Three spinless fermions on a ring with a sideways force

Three spinless fermions (ħ = m = 1) move in the continuum on a ring of circumference 6, with −3 ≤ x ≤ 3, in the potential v(x) = −0.2 cos(πx/3). They have the Gaussian repulsion w(r) = 4 exp(−4r²) along the chord r = (6/π)|sin(πΔx/6)|. E is the lowest level without flux. What does a flux Φ of half a quantum do?

Bounds, including those on one-particle levels, are rounded outwards (lower ones down, upper ones up). Tabulated gaps come from the printed numbers.

The lowest one-particle levels are:
Φ | orbital | free wavenumber | energy to first order in v | certified at least
0 | 1 | 0 | 0 + 0 | −0.035
0 | 2, 3 | ±(1/3)π | 0.548 + 0 ± 0 | 0.542, 0.576
0 | 4, 5 | ±(2/3)π | 2.193 + 0 ± 0 | 2.195, 2.195
0 | 6, 7 | ±π | 4.935 + 0 ± 0 | 4.935, 4.935
½ | 1, 2 | ±(1/6)π | 0.137 + 0 ± 0.100 | 0.028, 0.227
½ | 3, 4 | ±(1/2)π | 1.234 + 0 ± 0 | 1.237, 1.239
Dropping w gives E ≥ −0.035 + 0.542 + 0.576 = 1.083.

A preliminary trial state gives E ≤ 1.3. Bazley's inequality w ≥ P[P(w + c)⁻¹P]⁻¹P − c holds for any projection P and shift c > 0. If P keeps the orbital products with energy under the cutoff 1.3 + 3c, all others stay at or above 1.3, and a finite matrix gives the bound. Projected singly, the pairs in the orbitals (1,2,3), even or odd under exchange, would trade means for harmonic means:
pair | number | ⟨w⟩ | 1/⟨1/(w + 0.3)⟩ − 0.3
(1,2) odd | 1 | 0.605 − 0.551 ≈ 0.054 | 0.016
(1,3) odd | 1 | 0.521 − 0.477 ≈ 0.044 | 0.013
(2,3) odd | 1 | 0.381 − 0.235 ≈ 0.146 | 0.045
First order is about 1.083 + 0.054 + 0.044 + 0.146 ≈ 1.327. The cutoff 2.2 keeps one state and gives 1.160.

Rayleigh–Ritz gives upper bounds, and gaps are relative to w's effect, 0.211.
c | cutoff | states | lower | upper | gap | time
0.3 | 2.2 | 1 | 1.16 | 1.33 | 81% | 50 ms
0.5 | 2.8 | 5 | 1.18 | 1.33 | 71% | 50 ms
1.5 | 5.8 | 14 | 1.245 | 1.311 | 31% | 50 ms
3 | 10.3 | 37 | 1.277 | 1.299 | 10% | 50 ms
7 | 22.3 | 132 | 1.2909 | 1.2949 | 1.9% | 90 ms
15 | 46.3 | 448 | 1.29356 | 1.29368 | 0.057% | 0.24 s
30 | 91.3 | 1327 | 1.2936389 | 1.2936397 | 0.00038% | 1.8 s
So 1.2936389 ≤ E ≤ 1.2936397. Even without w, the enclosures of the orbital energies would leave a gap of 5.0×10⁻⁷.

The same method encloses the other state.
state | bound without w | main orbitals and weight | lower | upper | minus E
lowest level at Φ = ½ | 1.492 | (1,2,3), 99% | 1.7035111 | 1.7035119 | [0.4098714, 0.4098730]
The flux raises the ground state by between 0.4098714 and 0.4098730.

Other repulsions give:
w | ground state at Φ = 0 | at Φ = ½ | shift
0.4 exp(−4r²) | [1.10833, 1.10835] | [1.51736, 1.51737] | [0.40901, 0.40904]
exp(−4r²) | [1.14276, 1.14278] | [1.55198, 1.55199] | [0.40920, 0.40923]
2 exp(−4r²) | [1.19671, 1.19676] | [1.60622, 1.60623] | [0.40946, 0.40952]
6 exp(−4r²) | [1.37835, 1.37849] | [1.78848, 1.78863] | [0.40999, 0.41028]